Ground-state bootstrap of a circuit of four Josephson junctions on three islands

Superconducting islands 1, 2 and 3 and the ground, 0, are joined by the junctions 1–0, 1–2 (flux phase π), 1–3 (area 2) and 2–0. A junction of the default area, 1, has capacitance C and Josephson energy 10, in units of e²/2C. A further capacitance C joins 3–0. H = 4nᵀc⁻¹n + V, where c is the capacitance matrix in units of C, nⱼ = −i ∂/∂φⱼ counts Cooper pairs, with no cut-off, and
  V = −10 cos φ₁ − 10 cos φ₂ − 20 cos(φ₁ − φ₃) + 10 cos(φ₁ − φ₂).
Bound the ground energy E₀ on both sides.

Bounds, including derived ones, are rounded outwards (lower ones down, upper ones up). Gaps and growth factors come from the printed numbers.

Here c = [4, −1, −2; −1, 2, 0; −2, 0, 3], so the charging energy is (24n₁² + 24n₁n₂ + 32n₁n₃ + 32n₂² + 16n₂n₃ + 28n₃²)/13. The ground state is invariant under (φ₁, φ₂, φ₃) → (−φ₁, −φ₂, −φ₃). For an angle θ, write i[H, θ] = 2κm with [θ, m] = i, and V′ = i[m, V]. The stationarity of m sin tθ is the recursion 2κt⟨m cos tθ m⟩ = ⟨V′ sin tθ⟩ − ½κt³⟨cos tθ⟩. For instance, at t = 1:
  θ = φ₁: κ = 24/13, m = (6n₁ + 3n₂ + 4n₃)/6, V′ = (30 sin φ₁ + 15 sin φ₂ + 20 sin(φ₁ − φ₃) − 15 sin(φ₁ − φ₂))/3
    ⟨m cos θ m⟩ = (390 − 72⟨cos φ₁⟩ − 195⟨cos φ₂⟩ + 260⟨cos φ₃⟩ − 390⟨cos 2φ₁⟩ − 195⟨cos(φ₁ + φ₂)⟩ + 195⟨cos(φ₁ − φ₂)⟩ − 260⟨cos(2φ₁ − φ₃)⟩ + 195⟨cos(2φ₁ − φ₂)⟩)/288
  θ = φ₁ − φ₃: κ = 20/13, m = 0.4n₁ + 0.2n₂ − 0.6n₃, V′ = 4 sin φ₁ + 2 sin φ₂ + 20 sin(φ₁ − φ₃) − 2 sin(φ₁ − φ₂)
    ⟨m cos θ m⟩ = 3.25 + 0.65⟨cos φ₃⟩ − 0.25⟨cos(φ₁ − φ₃)⟩ − 0.325⟨cos(φ₂ − φ₃)⟩ − 0.65⟨cos(2φ₁ − φ₃)⟩ − 0.325⟨cos(φ₁ + φ₂ − φ₃)⟩ + 0.325⟨cos(φ₁ − φ₂ − φ₃)⟩ − 3.25⟨cos(2φ₁ − 2φ₃)⟩ + 0.325⟨cos(2φ₁ − φ₂ − φ₃)⟩

For a real periodic F, H is the local energy ε = (H exp F)/exp F plus a positive form in the operators ∂ⱼ − ∂ⱼF. Take
  F = 1.2 cos φ₁ + 1.1 cos φ₂ + 2.1 cos(φ₁ − φ₃) − 1.1 cos(φ₁ − φ₂)
  ∂₁F = −1.2 sin φ₁ − 2.1 sin(φ₁ − φ₃) + 1.1 sin(φ₁ − φ₂)
  ∂₂F = −1.1 sin φ₂ − 1.1 sin(φ₁ − φ₂)
  ∂₃F = 2.1 sin(φ₁ − φ₃)
  ε = (−5005 − 3850 cos φ₁ − 3948 cos φ₂ − 1008 cos φ₃ + 864 cos 2φ₁ + 792 cos(φ₁ + φ₂) − 10900 cos(φ₁ − φ₃) + 3948 cos(φ₁ − φ₂) + 968 cos 2φ₂ + 462 cos(φ₂ − φ₃) + 1008 cos(2φ₁ − φ₃) − 792 cos(2φ₁ − φ₂) + 462 cos(φ₁ + φ₂ − φ₃) − 462 cos(φ₁ − φ₂ − φ₃) − 1210 cos(φ₁ − 2φ₂) + 2205 cos(2φ₁ − 2φ₃) − 462 cos(2φ₁ − φ₂ − φ₃) + 968 cos(2φ₁ − 2φ₂))/650
A sum of squares proves ε ≥ −28, so E₀ ≥ −28.

At level L, an operator O combines products of up to L of V's exponentials, and of up to L − 1 with one nⱼ. Every state has ⟨O†O⟩ ≥ 0, and the ground state is stationary and has ⟨O†[H, O]⟩ ≥ 0 too. The least and greatest ⟨H⟩ that they allow bound E₀, by exactly checked semidefinite duals. The gap is from the lower bound to the best trial energy, relative to the zero-point energy, E₀ − min V ≈ 8.89.

L | operators | lower, from ⟨O†O⟩ alone | lower | upper | gap | seconds
1 | 12 | −27.78 | −27.33 | none | 0.14 | 0.09
2 | 62 | −26.27 | −26.146 | −24.53 | 0.0043 | 6

Trial states give E₀ ≤ −22.43 (a product state) and E₀ ≤ −26.108 (all |nⱼ| ≤ 9). With constraints left out at level 2:

restriction | lower | distance from the best trial energy grows by
no exponential multiplies an nⱼ | −26.35 | ×6.4
⟨O†[H, O]⟩ ≥ 0 only at level 1, stationarity kept | −26.26 | ×4.0
no new operator uses φ₁ | −26.27 | ×4.3
no new operator uses φ₁ − φ₃ | −26.32 | ×5.6
no new operator uses φ₂ | −26.29 | ×4.8

The constraints bound other means too. The last two columns are uncertified.

mean of | certified at level 2, with ⟨H⟩ ≤ the trial energy | an optimum of ⟨O†O⟩ ≥ 0 at level 1 | product state
cos φ₁ | [0.422, 0.518] | 0.48 | 0.59
cos(φ₁ − φ₂) | [−0.42, −0.29] | −0.41 | −0.23
cos(φ₁ − φ₃) | [0.9003, 0.9030] | 0.90 | 0.80
cos φ₂ | [0.29, 0.42] | 0.41 | 0.41
n₁² | [1.64, 1.77] | 1.42 | 1.28
n₁n₂ | [−0.34, −0.20] | −0.23 | 0 within 10⁻⁴
n₃² | [1.244, 1.265] | 1.13 | 0.96

O = −sin φ₁ + 0.7 sin φ₂ + 0.1 sin(φ₁ − φ₃) − 0.7 sin(φ₁ − φ₂) has zero mean, ⟨O[H, O]⟩ ≤ 1.84 and ⟨O²⟩ ≥ 2.641, so E₁ − E₀ ≤ 0.697 (diagonalization gives 0.427). With a flux phase of 0 on junction 1–2 instead, level 2 and a trial state put E₀ in [−38.4015, −38.3988], lower by at least 12.2. The harmonic approximation min V + ½Σω, with min V ≈ −35 and ω ≈ 4.69, 6.32, 8.20, gives −25.395, which is provably too high.